A wire network of eight cells at flux 1/12 per square

1 1 · · ·
1 1 1 2 ·
3 4 1 2 5
6 7 8 · ·

Equal digits mark the unit squares of one cell, and thin wires follow the cells' outlines. With f = 1/12 flux quanta per square, bound the lowest eigenvalue λ of (−i d/ds − a)², where a is the vector potential along a wire and junctions are Kirchhoff. In a superconductor, λ sets the Little–Parks shift of Tc.

Bounds are rounded outwards (lower ones down, upper ones up). Percentages come from the printed bounds.

From the picture's lower left corner, the junctions are at A(3, 3), B(0, 2), C(1, 2), D(4, 2), E(0, 1), F(1, 1), G(2, 1), H(3, 1), I(4, 1), J(1, 0), K(2, 0). A ring of length P whose flux is δ from an integer costs at least (2πδ/P)². Share out each wire's kinetic energy among rings:

cells enclosed | wires | P | flux | level | share | share×level ≥
1 | AB AH BC CG GH | 12 | 1/2 | π²/144 | 1/3 | 0.0228
2 | AD AH DI HI | 6 | 1/6 | π²/324 | 1/3 | 0.0101
4 | CF CG FG | 4 | 1/12 | π²/576 | 1/6 | 0.0028
5 | DI DI′ | 4 | 1/12 | π²/576 | 2/3 | 0.0114
6 | EF EJ FJ | 4 | 1/12 | π²/576 | 1/6 | 0.0028
8 | GH GK HK | 4 | 1/12 | π²/576 | 1/6 | 0.0028
2, 5 | AD AH DI′ HI | 8 | 1/4 | π²/256 | 1/3 | 0.0128
3, 4, 7 | BC BE CG EF FJ GK JK | 8 | 1/4 | π²/256 | 1/3 | 0.0128
3, 6, 7 | BC BE CF EJ FG GK JK | 8 | 1/4 | π²/256 | 1/6 | 0.0064
4, 7, 8 | CF CG FJ GH HK JK | 8 | 1/4 | π²/256 | 1/6 | 0.0064
6, 7, 8 | EF EJ FG GH HK JK | 8 | 1/4 | π²/256 | 1/6 | 0.0064
3, 6, 7, 8 | BC BE CF EJ FG GH HK JK | 10 | 1/3 | π²/225 | 1/6 | 0.0073

No wire's shares may exceed 1 in all, and each wire collects share×level from every ring through it. The phase θ is for later.

wire | cells beside it | ℓ | θ = 2πf∫x dy | share used | cost per probability
AB | 1 | 6 | π/3 | 1/3 | 0.0228
AD | 2 | 2 | −2π/3 | 2/3 | 0.0101 + 0.0128 = 0.0229
AH | 1, 2 | 2 | −π | 1 | 0.0228 + 0.0101 + 0.0128 = 0.0457
BC | 1, 3 | 1 | 0 | 1 | 0.0228 + 0.0128 + 0.0064 + 0.0073 = 0.0493
BE | 3 | 1 | 0 | 2/3 | 0.0128 + 0.0064 + 0.0073 = 0.0265
CF | 3, 4 | 1 | −π/6 | 2/3 | 0.0028 + 0.0064 + 0.0064 + 0.0073 = 0.0229
CG | 1, 4 | 2 | −π/3 | 1 | 0.0228 + 0.0028 + 0.0128 + 0.0064 = 0.0448
DI | 2, 5 | 1 | −2π/3 | 1 | 0.0101 + 0.0114 = 0.0215
DI′ | 5 | 3 | −5π/6 | 1 | 0.0114 + 0.0128 = 0.0242
EF | 3, 6 | 1 | 0 | 2/3 | 0.0028 + 0.0128 + 0.0064 = 0.0220
EJ | 6 | 2 | 0 | 2/3 | 0.0028 + 0.0064 + 0.0064 + 0.0073 = 0.0229
FG | 4, 7 | 1 | 0 | 2/3 | 0.0028 + 0.0064 + 0.0064 + 0.0073 = 0.0229
FJ | 6, 7 | 1 | −π/6 | 2/3 | 0.0028 + 0.0128 + 0.0064 = 0.0220
GH | 1, 8 | 1 | 0 | 1 | 0.0228 + 0.0028 + 0.0064 + 0.0064 + 0.0073 = 0.0457
GK | 7, 8 | 1 | −π/3 | 2/3 | 0.0028 + 0.0128 + 0.0064 = 0.0220
HI | 2 | 1 | 0 | 2/3 | 0.0101 + 0.0128 = 0.0229
HK | 8 | 2 | −π/2 | 2/3 | 0.0028 + 0.0064 + 0.0064 + 0.0073 = 0.0229
JK | 7 | 1 | 0 | 1 | 0.0128 + 0.0064 + 0.0064 + 0.0064 + 0.0073 = 0.0393

The cheapest wire bounds the whole, so λ ≥ 0.0215, set by DI. From above, London's trial state has constant modulus. If its phase winds (1, 0, 0, 0, 0, 0, 0, 0) times around the cells, its loop currents 2πj obey Kirchhoff's equations, with lengths as resistances and winding − flux as the source:

12j₁ − 2j₂ − j₃ − 2j₄ − j₈ = 1 − 1/2
−2j₁ + 6j₂ − j₅ = −1/6
−j₁ + 4j₃ − j₄ − j₆ = −1/12
−2j₁ − j₃ + 4j₄ − j₇ = −1/12
−j₂ + 4j₅ = −1/12
−j₃ + 4j₆ − j₇ = −1/12
−j₄ − j₆ + 4j₇ − j₈ = −1/12
−j₁ − j₇ + 4j₈ = −1/12

Thus j ≈ (0.02950, −0.02235, −0.02915, −0.02400, −0.02642, −0.03876, −0.04255, −0.02409), and Σj×(right side) ≈ 0.03389. Times 4π², over the total length 30, this gives λ ≤ 0.04460. The windings (0, 0, 0, 0, 0, 0, 0, 0) give the next-lowest value, 0.1113.

Solving on each wire gives an exact count. The levels below k² number Σ⌊kℓ/π⌋ plus the negative pivots of the Hermitian matrix with diagonal Σ cot kℓ and off-diagonals −Σexp(iθ)/sin kℓ.

Here every kℓ is below π, so only the pivots count.

k | pivots, A to K | count
0.208 | 4.86, 9.58, 9.29, 7.09, 8.63, 12.3, 12.5, 10.8, 2.40, 6.62, 0.0028 | 0
0.2081 | 4.86, 9.58, 9.29, 7.09, 8.63, 12.3, 12.5, 10.8, 2.39, 6.62, −0.0038 | 1

The count gives 0.043264 ≤ λ ≤ 0.043306. The rings reach 50% of that upper bound, and London's exceeds it by 3.0%.

The three methods at this and other fields:

flux f | rings' bound, best shares | λ | London's bound | windings
1/16 | 0.0196 | 0.0420 to 0.0421 | 0.0487 | (1, 0, 0, 0, 0, 0, 0, 0)
1/12 | 0.0226 | 0.043264 to 0.043306 | 0.0446 | (1, 0, 0, 0, 0, 0, 0, 0)
1/8 | 0.0330 | 0.0686 to 0.0687 | 0.0782 | (1, 0, 0, 0, 0, 0, 0, 0)
3/16 | 0.0578 | 0.117 to 0.118 | 0.192 | (2, 0, 0, 0, 0, 0, 0, 0)
1/4 | 0.0620 | 0.124 to 0.125 | 0.283 | (2, 1, 0, 0, 0, 0, 0, 0)
3/8 | 0.0385 | 0.118 to 0.119 | 0.335 | (2, 1, 1, 0, 0, 0, 1, 0)
1/2 | 0.0611 | 0.117 to 0.118 | 0.372 | (3, 1, 0, 1, 0, 1, 0, 1)